Relaxation rate of a birth–death process with stimulated and spontaneous emission

A count n = 0, 1, 2, … rises by one at rate b(n) = n(n − 1) + (n + 1) (pairwise autocatalysis + stimulated and spontaneous emission) and falls by one at rate d(n) = n + 0.25n(n − 1) + 0.1n(n − 1)(n − 2) (decay + pairwise competition + three-body loss). Bound the generator's gap Δ, with no cut-off on n.

Bounds are rounded outwards (lower ones down, upper ones up), and the constant B in Hardy's inequality is rounded up. Percentages come from the printed bounds.

For any observable f, the differences f(n+1) − f(n) decay under a tridiagonal matrix whose row n is −d(n), a(n) = b(n) + d(n+1), −b(n+1). Constants drop out, so its lowest level is Δ. A positive trial vector with successive ratios v(n) gives Chen's Barta-type bound Δ ≥ inf κ(n), κ = a(n) − d(n)/v(n−1) − b(n+1)v(n).
With v = 1, κ = 0.3n² − 1.8n, and runs 0, −1.5, −2.4, −2.7, −2.4, −1.5, …. Its least value is at n = 3, and gives no bound.

From π(n+1)/π(n) = b(n)/d(n+1), the equilibrium π runs 0.099, 0.099, 0.079, 0.078, 0.083, 0.088, 0.090, 0.086, 0.078, 0.065, 0.051, 0.038, 0.026, 0.017, 0.010, 0.0059, 0.0033, …, with median 5 and peaks at 1 and 6. Hardy's inequality gives Δ ≥ 1/(4B), where B is the largest product of a tail's probability and the resistance Σ1/(πb) between it and the median. From the unrounded π, the largest on each side are 0.0993 × 19.6 for n ≤ 0 and 0.297 × 0.969 for n ≥ 8. So Δ ≥ 1/(4 × 1.95) ≥ 0.128.

To force κ ≥ x, take p(n) = b(n+1)v(n) from the pivots p(n) = a(n) − x − b(n)d(n)/p(n−1):
n | b | d | a | p at x = 0.49, rounded down | at 0.5, up
0 | 1 | 0 | 2 | 1.51 | 1.5
1 | 2 | 1 | 4.5 | 2.685 | 2.667
2 | 5 | 2.5 | 10.1 | 4.954 | 4.914
3 | 10 | 5.1 | 19.4 | 8.615 | 8.522
4 | 17 | 9.4 | 33 | 13.96 | 13.75
5 | 26 | 16 | 51.5 | 21.21 | 20.75
6 | 37 | 25.5 | 75.5 | 30.52 | 29.54
7 | 50 | 38.5 | 105.6 | 42.03 | 39.94
8 | 65 | 55.6 | 142.4 | 55.92 | 51.42
9 | 82 | 77.4 | 186.5 | 72.51 | 62.57
10 | 101 | 104.5 | 238.5 | 92.45 | 69.32
11 | 122 | 137.5 | 299 | 117 | 56.51
12 | 145 | 177 | 368.6 | 148.7 | −86.06
13 | 170 | 223.6 | 447.9 | 191.7 | –
14 | 197 | 277.9 | 537.5 | 251.4 | –
15 | 226 | 340.5 | 638 | – | –
As p(14) ≥ b(15), continue with v = 1. Then κ(15 + j) − 0.49 ≥ 0.3j² + 7.2j + 40.01 ≥ 0, so Δ ≥ 0.49. The pivot −86.06 shows that a finite block has a level at or below 0.5, so Δ ≤ 0.5.

The same two tests, with x optimized:
pivots kept | tail v | Δ ≥ | Δ ≤ | width over the best upper bound | seconds
3 | 1 | none | 1.04 | – | 0.04
7 | 1 | none | 0.594 | – | 0.05
10 | 1 | 0.380 | 0.520 | 28% | 0.05
13 | 1 | 0.4860 | 0.4983 | 2.5% | 0.04
16 | 1 | 0.49236 | 0.49364 | 0.26% | 0.05
20 | 1 | 0.492854 | 0.492899 | 0.0091% | 0.05
23 | 1 | 0.492865 | 0.492869 | <0.001% | 0.05

So 0.492865 ≤ Δ ≤ 0.492869, a width of under 0.001% of the upper bound. Hardy reaches 26% of that bound. The test function n has ⟨b⟩/Var n ≈ 44.81/14.53, about 6.26 times that bound (uncertified).